What an optimal P, Q and G certificate looks like

Example 1: isoxazole with its C2–H7 bond stretched to 1.25 Å, in 6-31G

Isoxazole (C₃H₃NO, SMILES c1cnoc1, with its heavy atoms numbered from the left), with its C2–H7 bond stretched from 1.07 to 1.25 Å. Its nuclei are fixed at these points, in Å:
C1 −1.176 −0.019 0
C2 −0.27 −1.105 0
N 0.962 −0.68 0
O 0.92 0.668 0
C5 −0.353 1.068 0
H6 −2.244 −0.048 0
H7 −0.517 −2.33 0
H8 −0.537 2.124 0
We keep 26 electrons in 46 localized RHF/6-31G orbitals, and freeze 10 core electrons. Filled in Hartree–Fock: 1 = σ(C1–C2), 2 = σ(C1–C5), 3 = πz(C1–C5), 4 = σ(C1–H6), 5 = σ(C2–N), 6 = πz(C2–N), 7 = σ(C2–H7), 8 = sp(N), 9 = σ(N–O), 10 = sp(O), 11 = pz(O), 12 = σ(O–C5), 13 = σ(C5–H8). Empty: 14 = σ*(C1–C2), 15 = σ*(C1–C5), 16 = πz*(C1–C5), 17 = σ*(C1–H6), 18 = σ*(C2–N), 19 = πz*(C2–N), 20 = σ*(C2–H7), 21 = σ*(N–O), 22 = σ*(O–C5), 23 = σ*(C5–H8). Outer (empty, and beyond the valence shells): 24–27 = s, px, py, pz on C1; 28–31 = s, px, py, pz on C2; 32–35 = s, px, py, pz on N; 36–39 = s, px, py, pz on O; 40–43 = s, px, py, pz on C5; 44 = s on H6; 45 = s on H7; 46 = s on H8.

H is the Hamiltonian in these orbitals, defined by its integrals rounded to doubles, and E₀ is its lowest singlet energy, in this finite basis and not the continuum. Energies are in millihartree, measured from the Hartree–Fock energy, rounded to −244.44257 hartree. Hartree–Fock means the solution that our iterations reach, which need not be the lowest. Bounds are proved, rounding errors included, and other numbers are only computed. The bounds are rounded outwards, and the windows between them come from the printed numbers. A solve can stop short of its optimum, usually by under 0.1 millihartree, so two solves of the same program can differ slightly.

A lower bound L comes from a semidefinite program that writes H − L as a sum of squares, plus terms that vanish at this electron number and spin. The P, Q and G conditions supply the squares O†O in which O is a sum of terms a_p a_q (P), of terms a†_p a†_q (Q), or of terms a†_p a_q and a constant (G).

An upper bound comes from a trial state, for which we try two or more choices of orbitals and starting point, suggested by a rough solve of a larger program that also has squares of cubic operators, and keep the most promising. Apart from the bound, we compute the state's second-order perturbation correction, from a random sample of its terms if there are too many to sum.

A selected-CI trial state of about 1 million determinants in localized orbitals gives E₀ ≤ −512.3, and second-order perturbation theory would lower its energy by 27.9. P, Q and G give E₀ ≥ −744.1, so the window between the bounds is 231.8 wide.

Each condition splits into blocks by the spin of O. Singlet P has the terms b(p,q) = (a_p↑ a_q↓ + a_q↑ a_p↓)/√2 and b(p,p) = a_p↑ a_p↓, and singlet Q has their adjoints. Singlet G has e(p,q) = (a†_p↑ a_q↑ + a†_p↓ a_q↓)/√2. For a triplet block we show one spin component, which carries the weight of all three. Every term of G has its Hartree–Fock mean subtracted. A block's weight is the sum of its squared coefficients, its rank counts its orthogonal squares that weigh over 1 millihartree, and its slack is the mean of its squares in the trial state. The slacks add up to the window, apart from rounding. A spin multiplet of squares counts once in the rank, and in full in the weight.
block | rank | weight | slack
singlet P | 526 | 25000 | 18.76
triplet P | 390 | 50000 | 18.07
singlet Q | 48 | 3500 | 15.56
triplet Q | 10 | 1200 | 3.14
singlet G | 446 | 59000 | 140.15
triplet G | 247 | 26000 | 36.07

Let Z be a block's Gram matrix, so that its squares sum to Σ Z_AB A†B over its terms A and B. A term's weight is Z_AA. Completing the square on A splits off Z_AA O†O, with O = Σ_B (Z_AB/Z_AA) B. The bound is tight only if O nearly annihilates the ground state. If Hartree–Fock dominates that state, O is built mostly of terms that annihilate Hartree–Fock, and uses the other terms X to cancel what correlation leaves. If X is nearly orthogonal to the rest of those, its best coefficient is about −Σ_B c_B ⟨X†B⟩/⟨X†X⟩, where the c_B are the coefficients of the terms that annihilate Hartree–Fock. Below, means are in the trial state, in thousandths.

Singlet P. Here are some of its heaviest terms.
term | orbitals | weight
b(45,45) | outer s(H7) | 330
b(44,44) | outer s(H6) | 280
b(46,46) | outer s(H8) | 270
b(45,20) | outer s(H7) and σ*(C2–H7) | 250
b(45,7) | outer s(H7) and σ(C2–H7) | 230
b(44,17) | outer s(H6) and σ*(C1–H6) | 220
b(46,23) | outer s(H8) and σ*(C5–H8) | 220
b(46,13) | outer s(H8) and σ(C5–H8) | 190

Complete the square on b(45,45). The largest term of O that doesn't annihilate Hartree–Fock is X = b(7,7), for σ(C2–H7), with ⟨X†X⟩ = 978. The largest that do are these.
term B | orbitals | coefficient | ⟨B†B⟩ | ⟨X†B⟩
b(45,45) | outer s(H7) | 1.00 | 0.55 | −22
b(45,7) | outer s(H7) and σ(C2–H7) | −0.41 | 0.40 | 3
b(45,20) | outer s(H7) and σ*(C2–H7) | 0.41 | 0.054 | −6
b(20,20) | σ*(C2–H7) | 0.33 | 11.2 | −102
b(20,7) | σ*(C2–H7) and σ(C2–H7) | −0.32 | 4.7 | −8
These suggest −(−1.00·22 − 0.41·3 − 0.41·6 − 0.33·102 + 0.32·8)/978 = 0.058 for the coefficient of X, and the certificate has 0.076.
With only the terms that annihilate Hartree–Fock, ⟨O†O⟩ would be 3.6. With all its terms it is 0.49.

Complete the square on b(46,13). The largest term of O that doesn't annihilate Hartree–Fock is X = b(13,13), for σ(C5–H8), with ⟨X†X⟩ = 984. The largest that do are these.
term B | orbitals | coefficient | ⟨B†B⟩ | ⟨X†B⟩
b(46,13) | outer s(H8) and σ(C5–H8) | 1.00 | 0.49 | 6
b(23,13) | σ*(C5–H8) and σ(C5–H8) | 0.73 | 3.8 | −8
b(42,13) | outer py(C5) and σ(C5–H8) | 0.71 | 0.85 | −2
b(46,23) | outer s(H8) and σ*(C5–H8) | −0.63 | 0.086 | −8
b(23,23) | σ*(C5–H8) | −0.45 | 6.3 | −77
b(46,46) | outer s(H8) | −0.42 | 0.56 | −22
These suggest −(1.00·6 − 0.73·8 − 0.71·2 + 0.63·8 + 0.45·77 + 0.42·22)/984 = −0.048 for the coefficient of X, and the certificate has −0.066.
With only the terms that annihilate Hartree–Fock, ⟨O†O⟩ would be 3.1. With all its terms it is 0.84.

Triplet P. Here are some of its heaviest terms.
term | orbitals | weight
a44↑ a4↑ | outer s(H6) and σ(C1–H6) | 960
a45↑ a7↑ | outer s(H7) and σ(C2–H7) | 950
a46↑ a13↑ | outer s(H8) and σ(C5–H8) | 940
a39↑ a11↑ | outer pz(O) and pz(O) | 860
a32↑ a8↑ | outer s(N) and sp(N) | 790
a36↑ a10↑ | outer s(O) and sp(O) | 760
a36↑ a11↑ | outer s(O) and pz(O) | 730
a37↑ a10↑ | outer px(O) and sp(O) | 620

Complete the square on a44↑ a4↑. Its largest terms are these.
term B | orbitals | coefficient | ⟨B†B⟩
a44↑ a4↑ | outer s(H6) and σ(C1–H6) | 1.00 | 0.052
a17↑ a4↑ | σ*(C1–H6) and σ(C1–H6) | 0.49 | 1.2
a25↑ a4↑ | outer px(C1) and σ(C1–H6) | −0.17 | 0.36
a24↑ a4↑ | outer s(C1) and σ(C1–H6) | −0.13 | 0.76
a29↑ a4↑ | outer px(C2) and σ(C1–H6) | 0.10 | 1.4
a41↑ a4↑ | outer px(C5) and σ(C1–H6) | 0.09 | 1.2
With only the terms that annihilate Hartree–Fock, ⟨O†O⟩ would be 0.18. With all its terms it is 0.19.

Complete the square on a46↑ a13↑. Its largest terms are these.
term B | orbitals | coefficient | ⟨B†B⟩
a46↑ a13↑ | outer s(H8) and σ(C5–H8) | 1.00 | 0.056
a23↑ a13↑ | σ*(C5–H8) and σ(C5–H8) | 0.50 | 1.2
a42↑ a13↑ | outer py(C5) and σ(C5–H8) | 0.14 | 0.42
a40↑ a13↑ | outer s(C5) and σ(C5–H8) | −0.12 | 0.76
a38↑ a13↑ | outer py(O) and σ(C5–H8) | −0.11 | 2.3
a46↑ a2↑ | outer s(H8) and σ(C1–C5) | −0.09 | 0.94
a46↑ a1↑ | outer s(H8) and σ(C1–C2) | 0.09 | 0.96
With only the terms that annihilate Hartree–Fock, ⟨O†O⟩ would be 0.19. With all its terms it is 0.20.

Singlet Q. Here are some of its heaviest terms.
term | orbitals | weight
b(10,10)† | sp(O) | 330
b(8,8)† | sp(N) | 240
b(13,13)† | σ(C5–H8) | 230
b(4,4)† | σ(C1–H6) | 220
b(5,5)† | σ(C2–N) | 190
b(2,2)† | σ(C1–C5) | 190
b(12,12)† | σ(O–C5) | 180
b(7,7)† | σ(C2–H7) | 170

Complete the square on b(10,10)†. The largest term of O that doesn't annihilate Hartree–Fock is X = b(21,21)†, for σ*(N–O), with ⟨X†X⟩ = 970. The largest that do are these.
term B | orbitals | coefficient | ⟨B†B⟩ | ⟨X†B⟩
b(10,10)† | sp(O) | 1.00 | 3.2 | −16
b(11,11)† | pz(O) | 0.25 | 6.1 | −11
b(12,10)† | σ(O–C5) and sp(O) | 0.22 | 1.4 | −2
b(12,12)† | σ(O–C5) | 0.20 | 4.8 | −7
b(9,9)† | σ(N–O) | 0.18 | 7.4 | −78
b(10,9)† | sp(O) and σ(N–O) | 0.14 | 1.6 | 13
b(21,9)† | σ*(N–O) and σ(N–O) | −0.11 | 16.5 | −8
b(16,11)† | πz*(C1–C5) and pz(O) | 0.10 | 19.4 | 0
These suggest −(−1.00·16 − 0.25·11 − 0.22·2 − 0.20·7 − 0.18·78 + 0.14·13 + 0.11·8)/970 = 0.033 for the coefficient of X, and the certificate has 0.057.
With only the terms that annihilate Hartree–Fock, ⟨O†O⟩ would be 6.0. With all its terms it is 4.5.

Triplet Q. Here are some of its heaviest terms.
term | orbitals | weight
a†21↑ a†9↑ | σ*(N–O) and σ(N–O) | 370
a†22↑ a†12↑ | σ*(O–C5) and σ(O–C5) | 270
a†18↑ a†5↑ | σ*(C2–N) and σ(C2–N) | 76
a†16↑ a†11↑ | πz*(C1–C5) and pz(O) | 50
a†16↑ a†12↑ | πz*(C1–C5) and σ(O–C5) | 29
a†19↑ a†6↑ | πz*(C2–N) and πz(C2–N) | 29
a†19↑ a†11↑ | πz*(C2–N) and pz(O) | 19
a†21↑ a†12↑ | σ*(N–O) and σ(O–C5) | 19

Complete the square on a†21↑ a†9↑. The largest term of O that doesn't annihilate Hartree–Fock is X = a†38↑ a†21↑, for outer py(O) and σ*(N–O), with ⟨X†X⟩ = 978. The largest that do are these.
term B | orbitals | coefficient | ⟨B†B⟩ | ⟨X†B⟩
a†21↑ a†9↑ | σ*(N–O) and σ(N–O) | 1.00 | 4.1 | 7
a†22↑ a†12↑ | σ*(O–C5) and σ(O–C5) | −0.34 | 3.2 | 0
a†18↑ a†5↑ | σ*(C2–N) and σ(C2–N) | −0.25 | 3.2 | 0
a†21↑ a†12↑ | σ*(N–O) and σ(O–C5) | 0.17 | 11.8 | −2
a†16↑ a†11↑ | πz*(C1–C5) and pz(O) | −0.16 | 10.5 | 0
a†19↑ a†6↑ | πz*(C2–N) and πz(C2–N) | −0.14 | 11.7 | 0
These suggest −(1.00·7 − 0.17·2)/978 = −0.007 for the coefficient of X, and the certificate has −0.007.
With only the terms that annihilate Hartree–Fock, ⟨O†O⟩ would be 3.2. With all its terms it is 3.2.

Singlet G. Here are some of its heaviest terms.
term | orbitals | weight
e(12,22) | σ*(O–C5) → σ(O–C5) | 750
e(9,21) | σ*(N–O) → σ(N–O) | 740
e(5,18) | σ*(C2–N) → σ(C2–N) | 740
e(2,15) | σ*(C1–C5) → σ(C1–C5) | 690
e(1,14) | σ*(C1–C2) → σ(C1–C2) | 650
e(11,39) | outer pz(O) → pz(O) | 640
e(4,44) | outer s(H6) → σ(C1–H6) | 560
e(13,46) | outer s(H8) → σ(C5–H8) | 550

Complete the square on e(12,22). The largest term of O that doesn't annihilate Hartree–Fock is X = e(22,12), for σ(O–C5) → σ*(O–C5), with ⟨X†X⟩ = 988. The largest that do are these.
term B | orbitals | coefficient | ⟨B†B⟩ | ⟨X†B⟩
e(12,22) | σ*(O–C5) → σ(O–C5) | 1.00 | 14.1 | −60
e(10,10) | sp(O) | 0.33 | 11.9 | 0
e(12,37) | outer px(O) → σ(O–C5) | 0.30 | 1.5 | −11
e(11,39) | outer pz(O) → pz(O) | −0.28 | 7.0 | 33
e(11,11) | pz(O) | 0.27 | 24.5 | −2
e(9,9) | σ(N–O) | 0.26 | 25.5 | 0
e(39,39) | outer pz(O) | 0.24 | 6.6 | 0
These suggest −(−1.00·60 − 0.30·11 − 0.28·33 − 0.27·2)/988 = 0.074 for the coefficient of X, and the certificate has 0.154.
With only the terms that annihilate Hartree–Fock, ⟨O†O⟩ would be 59.7. With all its terms it is 8.2.

Complete the square on e(4,44). The largest term of O that doesn't annihilate Hartree–Fock is X = e(44,4), for σ(C1–H6) → outer s(H6), with ⟨X†X⟩ = 988. The largest that do are these.
term B | orbitals | coefficient | ⟨B†B⟩ | ⟨X†B⟩
e(4,44) | outer s(H6) → σ(C1–H6) | 1.00 | 1.2 | −24
e(4,17) | σ*(C1–H6) → σ(C1–H6) | 0.29 | 9.4 | −5
e(4,4) | σ(C1–H6) | −0.23 | 20.0 | −3
e(17,17) | σ*(C1–H6) | −0.20 | 15.4 | 0
e(44,44) | outer s(H6) | −0.12 | 1.6 | 3
e(17,44) | outer s(H6) → σ*(C1–H6) | −0.10 | 1.1 | 0
e(26,26) | outer py(C1) | −0.09 | 1.6 | 0
e(2,17) | σ*(C1–H6) → σ(C1–C5) | −0.08 | 0.48 | 2
These suggest −(−1.00·24 − 0.29·5 + 0.23·3 − 0.12·3 − 0.08·2)/988 = 0.026 for the coefficient of X, and the certificate has 0.037.
With only the terms that annihilate Hartree–Fock, ⟨O†O⟩ would be 2.6. With all its terms it is 1.0.

Triplet G. Here are some of its heaviest terms.
term | orbitals | weight
a†7↓ a45↑ | outer s(H7) → σ(C2–H7) | 620
a†13↓ a46↑ | outer s(H8) → σ(C5–H8) | 590
a†4↓ a44↑ | outer s(H6) → σ(C1–H6) | 570
a†4↓ a17↑ | σ*(C1–H6) → σ(C1–H6) | 360
a†13↓ a23↑ | σ*(C5–H8) → σ(C5–H8) | 360
a†4↓ a25↑ | outer px(C1) → σ(C1–H6) | 310
a†13↓ a42↑ | outer py(C5) → σ(C5–H8) | 280
a†12↓ a22↑ | σ*(O–C5) → σ(O–C5) | 270

Complete the square on a†7↓ a45↑. The largest term of O that doesn't annihilate Hartree–Fock is X = a†20↓ a7↑, for σ(C2–H7) → σ*(C2–H7), with ⟨X†X⟩ = 979. The largest that do are these.
term B | orbitals | coefficient | ⟨B†B⟩ | ⟨X†B⟩
a†7↓ a45↑ | outer s(H7) → σ(C2–H7) | 1.00 | 0.62 | 4
a†7↓ a20↑ | σ*(C2–H7) → σ(C2–H7) | 0.37 | 11.7 | 102
a†7↓ a30↑ | outer py(C2) → σ(C2–H7) | −0.31 | 0.16 | 5
a†45↓ a45↑ | outer s(H7) | −0.17 | 0.29 | 0
a†7↓ a34↑ | outer py(N) → σ(C2–H7) | 0.12 | 0.047 | 1
a†7↓ a25↑ | outer px(C1) → σ(C2–H7) | 0.11 | 0.019 | 1
These suggest −(1.00·4 + 0.37·102 − 0.31·5 + 0.12·1 + 0.11·1)/979 = −0.041 for the coefficient of X, and the certificate has −0.048.
With only the terms that annihilate Hartree–Fock, ⟨O†O⟩ would be 2.7. With all its terms it is 0.26.

Complete the square on a†4↓ a44↑. The largest term of O that doesn't annihilate Hartree–Fock is X = a†17↓ a4↑, for σ(C1–H6) → σ*(C1–H6), with ⟨X†X⟩ = 985. The largest that do are these.
term B | orbitals | coefficient | ⟨B†B⟩ | ⟨X†B⟩
a†4↓ a44↑ | outer s(H6) → σ(C1–H6) | 1.00 | 0.76 | 5
a†4↓ a17↑ | σ*(C1–H6) → σ(C1–H6) | 0.50 | 6.6 | 76
a†4↓ a25↑ | outer px(C1) → σ(C1–H6) | −0.46 | 0.21 | 4
a†4↓ a29↑ | outer px(C2) → σ(C1–H6) | 0.15 | 0.032 | 0
a†4↓ a41↑ | outer px(C5) → σ(C1–H6) | 0.14 | 0.030 | 0
a†4↓ a42↑ | outer py(C5) → σ(C1–H6) | −0.13 | 0.016 | −1
a†4↓ a30↑ | outer py(C2) → σ(C1–H6) | 0.12 | 0.014 | 1
These suggest −(1.00·5 + 0.50·76 − 0.46·4 + 0.13·1 + 0.12·1)/985 = −0.042 for the coefficient of X, and the certificate has −0.052.
With only the terms that annihilate Hartree–Fock, ⟨O†O⟩ would be 3.1. With all its terms it is 0.42.

Example 2: N-methylacetamide with its C3–O bond stretched to 2.95 Å, in 6-31G

The definitions and methods carry over from above, with every symbol now referring to this example.

N-methylacetamide (C₃H₇NO, SMILES CNC(C)=O, with its heavy atoms numbered from the left), with its C3–O bond stretched from 1.21 to 2.95 Å. Its nuclei are fixed at these points, in Å:
C1 0.466 −1.928 0
N 0.971 −0.578 0
C3 0.16 0.507 0
C4 0.915 1.822 0
O −2.784 0.307 0
H6 0.797 −2.467 0.89
H7 −0.621 −1.865 0
H8 0.797 −2.467 −0.89
H9 1.97 −0.451 0
H10 1.544 1.893 0.885
H11 0.203 2.642 0
H12 1.544 1.893 −0.885
We keep 30 electrons in 54 localized RHF/6-31G orbitals, and freeze 10 core electrons. Filled in Hartree–Fock: 1 = σ(C1–N), 2 = σ(C1–H6), 3 = σ(C1–H7), 4 = σ(C1–H8), 5 = σ(N–C3), 6 = πz(N–C3), 7 = σ(N–H9), 8 = sp(C3), 9 = σ(C3–C4), 10 = σ(C4–H10), 11 = σ(C4–H11), 12 = σ(C4–H12), 13 = s(O), 14 = p(O), 15 = pz(O). Empty: 16 = σ*(C1–N), 17 = σ*(C1–H6), 18 = σ*(C1–H7), 19 = σ*(C1–H8), 20 = σ*(N–C3), 21 = πz*(N–C3), 22 = σ*(N–H9), 23 = σ*(C3–C4), 24 = σ*(C4–H10), 25 = σ*(C4–H11), 26 = σ*(C4–H12), 27 = p′(O). Outer (empty, and beyond the valence shells): 28–31 = s, px, py, pz on C1; 32–35 = s, px, py, pz on N; 36–39 = s, px, py, pz on C3; 40–43 = s, px, py, pz on C4; 44–47 = s, px, py, pz on O; 48 = s on H6; 49 = s on H7; 50 = s on H8; 51 = s on H9; 52 = s on H10; 53 = s on H11; 54 = s on H12.

Energies are in millihartree, measured from the Hartree–Fock energy, rounded to −246.64456 hartree.

A selected-CI trial state of about 1 million determinants in localized orbitals gives E₀ ≤ −473.9, and second-order perturbation theory would lower its energy by 19.5. P, Q and G give E₀ ≥ −786.4, so the window between the bounds is 312.5 wide.

block | rank | weight | slack
singlet P | 745 | 36000 | 33.28
triplet P | 512 | 53000 | 15.72
singlet Q | 53 | 3700 | 63.88
triplet Q | 7 | 560 | 2.02
singlet G | 525 | 71000 | 163.32
triplet G | 296 | 27000 | 34.22

Singlet P. Here are some of its heaviest terms.
term | orbitals | weight
b(45,44) | outer px(O) and outer s(O) | 390
b(44,44) | outer s(O) | 350
b(47,44) | outer pz(O) and outer s(O) | 350
b(46,44) | outer py(O) and outer s(O) | 340
b(45,45) | outer px(O) | 330
b(52,52) | outer s(H10) | 330
b(50,50) | outer s(H8) | 330
b(53,53) | outer s(H11) | 330

Complete the square on b(45,44). The largest term of O that doesn't annihilate Hartree–Fock is X = b(13,8), for s(O) and sp(C3), with ⟨X†X⟩ = 975. The largest that do are these.
term B | orbitals | coefficient | ⟨B†B⟩ | ⟨X†B⟩
b(45,44) | outer px(O) and outer s(O) | 1.00 | 2.0 | −5
b(44,27) | outer s(O) and p′(O) | −0.16 | 2.0 | 0
b(27,13) | p′(O) and s(O) | 0.10 | 988.5 | 4
b(37,27) | outer px(C3) and p′(O) | −0.06 | 4.3 | 0
b(44,37) | outer s(O) and outer px(C3) | 0.06 | 0.054 | 0
These suggest −(−1.00·5 + 0.10·4)/975 = 0.005 for the coefficient of X, and the certificate has 0.010.
With only the terms that annihilate Hartree–Fock, ⟨O†O⟩ would be 3.1. With all its terms it is 3.1.

Complete the square on b(53,53). The largest term of O that doesn't annihilate Hartree–Fock is X = b(11,11), for σ(C4–H11), with ⟨X†X⟩ = 983. The largest that do are these.
term B | orbitals | coefficient | ⟨B†B⟩ | ⟨X†B⟩
b(53,53) | outer s(H11) | 1.00 | 0.67 | −25
b(53,25) | outer s(H11) and σ*(C4–H11) | 0.39 | 0.066 | −7
b(25,25) | σ*(C4–H11) | 0.35 | 7.1 | −81
b(25,11) | σ*(C4–H11) and σ(C4–H11) | −0.26 | 4.0 | −6
b(53,11) | outer s(H11) and σ(C4–H11) | −0.26 | 0.47 | 4
b(40,25) | outer s(C4) and σ*(C4–H11) | 0.13 | 0.045 | 3
b(40,11) | outer s(C4) and σ(C4–H11) | −0.11 | 0.50 | −3
These suggest −(−1.00·25 − 0.39·7 − 0.35·81 + 0.26·6 − 0.26·4 + 0.13·3 + 0.11·3)/983 = 0.056 for the coefficient of X, and the certificate has 0.080.
With only the terms that annihilate Hartree–Fock, ⟨O†O⟩ would be 3.6. With all its terms it is 0.65.

Triplet P. Here are some of its heaviest terms.
term | orbitals | weight
a53↑ a11↑ | outer s(H11) and σ(C4–H11) | 1000
a46↑ a14↑ | outer py(O) and p(O) | 980
a48↑ a2↑ | outer s(H6) and σ(C1–H6) | 980
a54↑ a12↑ | outer s(H12) and σ(C4–H12) | 960
a47↑ a15↑ | outer pz(O) and pz(O) | 950
a49↑ a3↑ | outer s(H7) and σ(C1–H7) | 910
a44↑ a13↑ | outer s(O) and s(O) | 850
a45↑ a27↑ | outer px(O) and p′(O) | 820

Complete the square on a53↑ a11↑. Its largest terms are these.
term B | orbitals | coefficient | ⟨B†B⟩
a53↑ a11↑ | outer s(H11) and σ(C4–H11) | 1.00 | 0.065
a25↑ a11↑ | σ*(C4–H11) and σ(C4–H11) | 0.50 | 1.1
a53↑ a8↑ | outer s(H11) and sp(C3) | −0.07 | 1.1
a53↑ a10↑ | outer s(H11) and σ(C4–H10) | −0.07 | 1.0
a53↑ a12↑ | outer s(H11) and σ(C4–H12) | −0.07 | 1.0
a53↑ a25↑ | outer s(H11) and σ*(C4–H11) | −0.07 | 0.011
With only the terms that annihilate Hartree–Fock, ⟨O†O⟩ would be 0.17. With all its terms it is 0.17.

Complete the square on a45↑ a27↑. The largest term of O that doesn't annihilate Hartree–Fock is X = a13↑ a8↑, for s(O) and sp(C3), with ⟨X†X⟩ = 975. The largest that do are these.
term B | orbitals | coefficient | ⟨B†B⟩ | ⟨X†B⟩
a45↑ a27↑ | outer px(O) and p′(O) | 1.00 | 0.77 | 0
a44↑ a13↑ | outer s(O) and s(O) | 0.65 | 0.71 | 1
a46↑ a14↑ | outer py(O) and p(O) | 0.17 | 0.21 | 0
a47↑ a15↑ | outer pz(O) and pz(O) | 0.16 | 0.19 | 0
a45↑ a8↑ | outer px(O) and sp(C3) | 0.15 | 6.5 | 0
These suggest −(0.65·1)/975 = −0.001 for the coefficient of X, and the certificate has −0.007.
With only the terms that annihilate Hartree–Fock, ⟨O†O⟩ would be 0.41. With all its terms it is 0.45.

Singlet Q. Here are some of its heaviest terms.
term | orbitals | weight
b(13,13)† | s(O) | 370
b(7,7)† | σ(N–H9) | 230
b(4,4)† | σ(C1–H8) | 220
b(3,3)† | σ(C1–H7) | 210
b(11,11)† | σ(C4–H11) | 210
b(12,12)† | σ(C4–H12) | 200
b(5,5)† | σ(N–C3) | 170
b(1,1)† | σ(C1–N) | 150

Complete the square on b(13,13)†. The largest term of O that doesn't annihilate Hartree–Fock is X = b(27,27)†, for p′(O), with ⟨X†X⟩ = 3. The largest that do are these.
term B | orbitals | coefficient | ⟨B†B⟩ | ⟨X†B⟩
b(13,13)† | s(O) | 1.00 | 1.5 | 1
b(15,15)† | pz(O) | 0.37 | 515.4 | −1
b(14,14)† | p(O) | 0.37 | 486.2 | 1
b(27,8)† | p′(O) and sp(C3) | 0.09 | 1.2 | 0
b(44,13)† | outer s(O) and s(O) | −0.09 | 5.2 | 0
These suggest −(1.00·1 − 0.37·1 + 0.37·1)/3 = −0.333 for the coefficient of X, and the certificate has 0.356.
With only the terms that annihilate Hartree–Fock, ⟨O†O⟩ would be 5.2. With all its terms it is 5.3.

Triplet Q. Here are some of its heaviest terms.
term | orbitals | weight
a†16↑ a†1↑ | σ*(C1–N) and σ(C1–N) | 160
a†20↑ a†5↑ | σ*(N–C3) and σ(N–C3) | 110
a†21↑ a†6↑ | πz*(N–C3) and πz(N–C3) | 62
a†22↑ a†7↑ | σ*(N–H9) and σ(N–H9) | 40
a†21↑ a†5↑ | πz*(N–C3) and σ(N–C3) | 25
a†23↑ a†9↑ | σ*(C3–C4) and σ(C3–C4) | 23
a†27↑ a†8↑ | p′(O) and sp(C3) | 18
a†21↑ a†9↑ | πz*(N–C3) and σ(C3–C4) | 17

Complete the square on a†16↑ a†1↑. The largest term of O that doesn't annihilate Hartree–Fock is X = a†35↑ a†21↑, for outer pz(N) and πz*(N–C3), with ⟨X†X⟩ = 966. The largest that do are these.
term B | orbitals | coefficient | ⟨B†B⟩ | ⟨X†B⟩
a†16↑ a†1↑ | σ*(C1–N) and σ(C1–N) | 1.00 | 3.9 | 0
a†22↑ a†7↑ | σ*(N–H9) and σ(N–H9) | −0.43 | 3.2 | 0
a†21↑ a†6↑ | πz*(N–C3) and πz(N–C3) | −0.40 | 7.5 | −10
a†20↑ a†5↑ | σ*(N–C3) and σ(N–C3) | −0.40 | 3.4 | 0
a†17↑ a†2↑ | σ*(C1–H6) and σ(C1–H6) | 0.18 | 3.8 | 0
These suggest −(0.40·10)/966 = −0.004 for the coefficient of X, and the certificate has −0.012.
With only the terms that annihilate Hartree–Fock, ⟨O†O⟩ would be 5.4. With all its terms it is 5.4.

Singlet G. Here are some of its heaviest terms.
term | orbitals | weight
e(13,44) | outer s(O) → s(O) | 820
e(7,7) | σ(N–H9) | 760
e(5,20) | σ*(N–C3) → σ(N–C3) | 690
e(5,5) | σ(N–C3) | 680
e(1,1) | σ(C1–N) | 660
e(2,2) | σ(C1–H6) | 650
e(4,4) | σ(C1–H8) | 650
e(12,12) | σ(C4–H12) | 630

Complete the square on e(13,44). The largest term of O that doesn't annihilate Hartree–Fock is X = e(47,15), for pz(O) → outer pz(O), with ⟨X†X⟩ = 484. The largest that do are these.
term B | orbitals | coefficient | ⟨B†B⟩ | ⟨X†B⟩
e(13,44) | outer s(O) → s(O) | 1.00 | 4.8 | −22
e(14,46) | outer py(O) → p(O) | 0.55 | 5.1 | 0
e(15,47) | outer pz(O) → pz(O) | 0.54 | 4.9 | −23
e(27,45) | outer px(O) → p′(O) | 0.53 | 9.3 | −32
e(13,13) | s(O) | −0.24 | 5.8 | 0
e(53,53) | outer s(H11) | 0.18 | 1.8 | 0
e(50,50) | outer s(H8) | 0.18 | 1.8 | 0
These suggest −(−1.00·22 − 0.54·23 − 0.53·32)/484 = 0.106 for the coefficient of X, and the certificate has 0.150.
With only the terms that annihilate Hartree–Fock, ⟨O†O⟩ would be 19.3. With all its terms it is 4.8.

Complete the square on e(2,2). The largest term of O that doesn't annihilate Hartree–Fock is X = e(47,15), for pz(O) → outer pz(O), with ⟨X†X⟩ = 484. The largest that do are these.
term B | orbitals | coefficient | ⟨B†B⟩
e(2,2) | σ(C1–H6) | 1.00 | 21.3
e(17,17) | σ*(C1–H6) | 0.89 | 17.3
e(48,48) | outer s(H6) | 0.68 | 1.8
e(4,4) | σ(C1–H8) | 0.60 | 21.3
e(19,19) | σ*(C1–H8) | 0.59 | 17.3
e(29,29) | outer px(C1) | 0.57 | 2.0
e(3,3) | σ(C1–H7) | 0.57 | 21.1
None of these overlaps much with X, whose coefficient is 0.057.
With only the terms that annihilate Hartree–Fock, ⟨O†O⟩ would be 12.2. With all its terms it is 8.5.

Triplet G. Here are some of its heaviest terms.
term | orbitals | weight
a†11↓ a53↑ | outer s(H11) → σ(C4–H11) | 500
a†12↓ a54↑ | outer s(H12) → σ(C4–H12) | 500
a†4↓ a50↑ | outer s(H8) → σ(C1–H8) | 480
a†3↓ a49↑ | outer s(H7) → σ(C1–H7) | 470
a†13↓ a13↑ | s(O) | 430
a†7↓ a7↑ | σ(N–H9) | 290
a†13↓ a44↑ | outer s(O) → s(O) | 270
a†5↓ a20↑ | σ*(N–C3) → σ(N–C3) | 260

Complete the square on a†11↓ a53↑. The largest term of O that doesn't annihilate Hartree–Fock is X = a†25↓ a11↑, for σ(C4–H11) → σ*(C4–H11), with ⟨X†X⟩ = 985. The largest that do are these.
term B | orbitals | coefficient | ⟨B†B⟩ | ⟨X†B⟩
a†11↓ a53↑ | outer s(H11) → σ(C4–H11) | 1.00 | 0.82 | 5
a†11↓ a25↑ | σ*(C4–H11) → σ(C4–H11) | 0.38 | 7.4 | 81
a†11↓ a40↑ | outer s(C4) → σ(C4–H11) | 0.20 | 0.11 | −2
a†11↓ a38↑ | outer py(C3) → σ(C4–H11) | −0.11 | 0.039 | 0
a†53↓ a53↑ | outer s(H11) | −0.10 | 0.42 | 0
These suggest −(1.00·5 + 0.38·81 − 0.20·2)/985 = −0.036 for the coefficient of X, and the certificate has −0.043.
With only the terms that annihilate Hartree–Fock, ⟨O†O⟩ would be 2.4. With all its terms it is 0.32.

Complete the square on a†12↓ a54↑. The largest term of O that doesn't annihilate Hartree–Fock is X = a†26↓ a12↑, for σ(C4–H12) → σ*(C4–H12), with ⟨X†X⟩ = 984. The largest that do are these.
term B | orbitals | coefficient | ⟨B†B⟩ | ⟨X†B⟩
a†12↓ a54↑ | outer s(H12) → σ(C4–H12) | 1.00 | 0.88 | 5
a†12↓ a26↑ | σ*(C4–H12) → σ(C4–H12) | 0.40 | 7.2 | 80
a†12↓ a40↑ | outer s(C4) → σ(C4–H12) | 0.21 | 0.11 | −1
a†54↓ a54↑ | outer s(H12) | −0.13 | 0.51 | 0
a†6↓ a54↑ | outer s(H12) → πz(N–C3) | 0.08 | 0.037 | 1
a†12↓ a34↑ | outer py(N) → σ(C4–H12) | −0.08 | 0.017 | 0
a†26↓ a54↑ | outer s(H12) → σ*(C4–H12) | 0.07 | 1.2 | 2
These suggest −(1.00·5 + 0.40·80 − 0.21·1 + 0.08·1 + 0.07·2)/984 = −0.038 for the coefficient of X, and the certificate has −0.045.
With only the terms that annihilate Hartree–Fock, ⟨O†O⟩ would be 2.5. With all its terms it is 0.35.